Energy bounds for the spin-½ Ising–Heisenberg chain with bronze-mean bonds

An infinite chain has spins Sₙ of length ½ (ħ = 1). A bond of type A adds 0.5 SᶻₙSᶻₙ₊₁ to H, and one of type B adds Sₙ·Sₙ₊₁. The letters are those of the infinite word that A → AAAB, B → A generates. Bound the ground-state energy per site, e.

Bounds are rounded outwards (lower ones down, upper ones up). Gaps come from the printed bounds.

The word begins AAABAAABAAABAAAABAAABAAA. The letter counts transform by [[3, 1], [1, 0]], with leading eigenvalue (3 + √13)/2, so A and B have frequencies (1 + √13)/6 and (5 − √13)/6. Counting longer words in the substituted ones gives theirs likewise. Share each term equally among the windows of three spins that hold it. H is the sum of the windows' operators, so e is at least the mean of their lowest levels.

bonds | frequency | operator | lowest level
AA | (−2 + √13)/3 | 0.25 Sᶻ₁Sᶻ₂ + 0.25 Sᶻ₂Sᶻ₃ | −0.125
AB | (5 − √13)/6 | 0.25 Sᶻ₁Sᶻ₂ + 0.5 S₂·S₃ | −(2 + √17)/16 ≈ −0.3827
BA | (5 − √13)/6 | 0.5 S₁·S₂ + 0.25 Sᶻ₂Sᶻ₃ | −(2 + √17)/16 ≈ −0.3827

So e ≥ −0.2448.

On four spins equal shares give −0.2385. Shares may depend on the word, if they still add up along the chain. These optimized and rounded ones do better:

bonds | frequency | operator | lowest level
AAA | (−3 + √13)/2 | 0.5 Sᶻ₂Sᶻ₃ | −0.125
AAB | (5 − √13)/6 | 0.25 Sᶻ₂Sᶻ₃ + 0.25 S₃·S₄ | −(1 + √5)/16 ≈ −0.20225
ABA | (5 − √13)/6 | 0.25 Sᶻ₁Sᶻ₂ + 0.5 S₂·S₃ + 0.25 Sᶻ₃Sᶻ₄ | −(1 + √5)/8 ≈ −0.40451
BAA | (5 − √13)/6 | 0.25 S₁·S₂ + 0.25 Sᶻ₂Sᶻ₃ | −(1 + √5)/16 ≈ −0.20225

So e ≥ −0.22587.

From above, cut the chain into blocks in symmetrized ground states, so that cut bonds average to zero. For example, open blocks have ground energies −0.125 for A, −0.750 for B, −0.375 for AAA, −0.890 for AAB and −0.809 for ABA. Optimized cuts give e ≤ −0.203 for blocks of up to 2 spins, −0.214 for 4, −0.2180 for 6, −0.2199 for 8, −0.2209 for 10, −0.2218 for 12 and −0.2224 for 14. With up to six, the main blocks are AABAA (42% of the spins), BAAA (35%) and BAAAB (13%). After 6 substitutions A and B become blocks of 1549 and 469 spins that tile the chain with the frequencies of A and B. On them, matrix-product states of bond dimension 16 have energies of at most −349.827 and −105.373, so the mean energy over the mean length gives e ≤ −0.22574.

In the optimized lower bounds below, each window may pass to the next any operator on their common spins, which can beat the shares printed above. A gap is the distance to −0.22574, as a fraction of |e| ≈ 0.22574.

spins | words | equal shares | gap | optimized | gap | time
3 | 3 | −0.2448 | 8.4% | −0.2448 | 8.4% | 0.1 s
4 | 4 | −0.2385 | 5.7% | −0.22587 | 0.058% | 0.2 s
5 | 5 | −0.2354 | 4.3% | −0.22587 | 0.058% | 0.3 s
6 | 6 | −0.2335 | 3.4% | −0.22587 | 0.058% | 1 s
7 | 7 | −0.2322 | 2.9% | −0.22587 | 0.058% | 7 s

Hence −0.22587 ≤ e ≤ −0.22574.